TM gap above band 2 of a square photonic crystal of round rods, with plane group p4mm

Light in the plane of an infinite crystal obeys −∇²E = (2πν)² εE, for the field perpendicular to the plane, where ν is 1 over the vacuum wavelength. The cell is spanned by perpendicular vectors of length 1. With centres in fractional coordinates, ε = 16 in a disc of radius 0.15 centred at (0, 0); ε = 16 in a disc of radius 0.21 centred at (1/2, 1/2); and ε = 2 elsewhere. Bound max ν₂(k) and min ν₃(k) over the Brillouin zone.

Bounds, including that on |k|, are rounded outwards (lower ones down, upper ones up). So are the percentages that bound gap/midgap, which come from the printed bounds on ν.

Wave vectors are listed in the reciprocal basis, so exp(2πi G·r) is periodic for integers G = (h, j), and |G|² = h² + j². The discs fill f = π×0.15² ≈ 0.07069 and π×0.21² ≈ 0.1385 of the cell. So ε has mean 4.929 and Fourier coefficients 14 × Σ f F S, where F = 2J₁(x)/x at x = 2π|G| × radius, and S is the mean of exp(−2πi G·r) over the centres. These are the first few, with each entry calculated from unrounded values:

G | G² | x | F | S | coefficient
(1, 0) | 1 | 0.94, 1.32 | 0.893, 0.798 | 1, −1 | −0.663
(1, 1) | 2 | 1.33, 1.87 | 0.794, 0.624 | 1, 1 | 1.995
(2, 0) | 4 | 1.88, 2.64 | 0.617, 0.348 | 1, 1 | 1.286
(2, 1) | 5 | 2.11, 2.95 | 0.539, 0.242 | 1, −1 | 0.063
(2, 2) | 8 | 2.67, 3.73 | 0.339, 0.022 | 1, 1 | 0.378
(3, 0) | 9 | 2.83, 3.96 | 0.283, −0.025 | 1, −1 | 0.329
(3, 1) | 10 | 2.98, 4.17 | 0.232, −0.062 | 1, 1 | 0.110

Write [g] for a function's matrix in the kept plane waves. Ritz's method, with [ε], gives upper bounds. By Cauchy–Schwarz, multiplication by a positive g is at least the operator that is [1/g]⁻¹ on those waves and 0 on the rest. Apply that to g = c − ε, with a constant c > 16. The omitted waves then decouple and see ε = c. So replacing [ε] by c − [1/g]⁻¹ gives lower bounds, so long as each omitted wave has |k + G|² ≥ cν².

For example, at k = (1/2, 0) keep the two waves with |k + G|² = 0.25, the next having 1.25. The better standing wave puts 0.2092 + 0.0474 of its square in the discs, so ν₁² ≤ 0.25/(0.2566×16 + 0.7434×2), or ν₁ ≤ 0.212. For ν = 0.186, c ≈ 36.13, and the replacement's larger eigenvalue is c − 1/(0.2566×0.049677 + 0.7434×0.029300) ≈ 7.169, at most |k|²/ν² ≈ 7.226. So ν₁ ≥ 0.186 there.

Symmetry and time reversal leave 1/8 of the zone, a triangle with corners Γ = (0, 0), X = (1/2, 0) and M = (1/2, 1/2). There |k| ≤ 0.708, so c = (least omitted |G| − 0.708)²/0.48², rounded down, serves up to ν = 0.48. Where a coarse search puts the edges:

waves | next G² | c | ν₂ at Γ | ν₃ at M | time
13 | 5 | 10.1 | ≤ 0.319, no lower bound | ≤ 0.396, no lower bound | 3 ms
45 | 16 | 47 | [0.3037, 0.3077] | [0.3733, 0.3808] | 9 ms
137 | 45 | 156 | [0.30683, 0.30740] | [0.3787, 0.3799] | 35 ms
349 | 113 | 427 | [0.30723, 0.30737] | [0.37948, 0.37971] | 0.3 s

With 349 waves, the symmetry points and corners have:

k | vacuum ν² | ν₂ | ν₃
Γ | 0, 1 (×4) | [0.307, 0.308] | [0.443, 0.444]
X | 1/4 (×2), 5/4 (×4) | [0.228, 0.229] | [0.433, 0.434]
M | 1/2 (×4) | [0.277, 0.278] | [0.379, 0.380]

The quadratic form is convex in k. So on a triangle, the top Ritz value in the centre's two lowest states is greatest at a corner, and bounds ν₂ from above. Five triangles give ν₂ ≤ 0.3114:

corners | its ν there
Γ, (1/8, 0), (1/8, 1/8) | 0.3114, 0.3039, 0.3017
(1/8, 0), (1/4, 0), (1/8, 1/8) | 0.3035, 0.2900, 0.3027
(1/8, 1/8), (1/4, 0), (1/4, 1/4) | 0.3019, 0.2926, 0.2848
(1/4, 0), X, (1/4, 1/4) | 0.2888, 0.2413, 0.2978
(1/4, 1/4), X, M | 0.2964, 0.2428, 0.3048

For ν₃, take the lower-bound form, replace it by its tangent in k at the centre, and add a large penalty, of rank two, on its own two lowest states there. The least eigenvalue is then at most ν₃², and concave in k, so it's least at a corner. Five triangles give ν₃ ≥ 0.3709:

corners | its ν there
Γ, X, (1/4, 1/4) | 0.4186, 0.4118, 0.3980
(1/4, 1/4), X, (1/2, 1/4) | 0.3885, 0.4269, 0.4056
(1/4, 1/4), (1/2, 1/4), (3/8, 3/8) | 0.4031, 0.3990, 0.3837
(3/8, 3/8), (1/2, 1/4), (1/2, 3/8) | 0.3800, 0.4053, 0.3866
(3/8, 3/8), (1/2, 3/8), M | 0.3847, 0.3854, 0.3709

Now bisect the worst cell repeatedly, each half keeping its parent's bound if that is better.

triangles | max ν₂ ≤ | min ν₃ ≥ | gap/midgap ≥ | time
1 + 1 | 0.3536 | 0.3079 | not proved | 90 ms
5 + 5 | 0.3114 | 0.3709 | 17.4% | 0.5 s
20 + 20 | 0.3074 | 0.3794 | 20.9% | 2.1 s

So 0.3074 < ν < 0.3794 has no TM mode. Conversely ν₂ ≥ 0.30723 at Γ and ν₃ ≤ 0.37971 at M, which encloses both edges and limits the ratio to 21.2%. Before rounding, the cutoff's uncertainty in those two levels makes up nearly all of the enclosures' combined width. Those two Ritz states hold 93% and 61% of their electric energy where ε = 16.

TE modes fill this gap: band 2 runs from below 0.303 at X to above 0.443 at Γ.

With 145 waves and other sizes:

radius | max ν₂ | min ν₃
0.12, 0.18 | [0.335, 0.337] | [0.420, 0.422]
0.14, 0.2 | [0.315, 0.317] | [0.392, 0.394]
0.16, 0.22 | [0.298, 0.300] | [0.364, 0.367]
0.18, 0.24 | [0.286, 0.287] | [0.339, 0.341]

Raising ε anywhere lowers every frequency, so 0.337 < ν < 0.339 stays free of TM modes even if each radius errs independently by up to 0.03.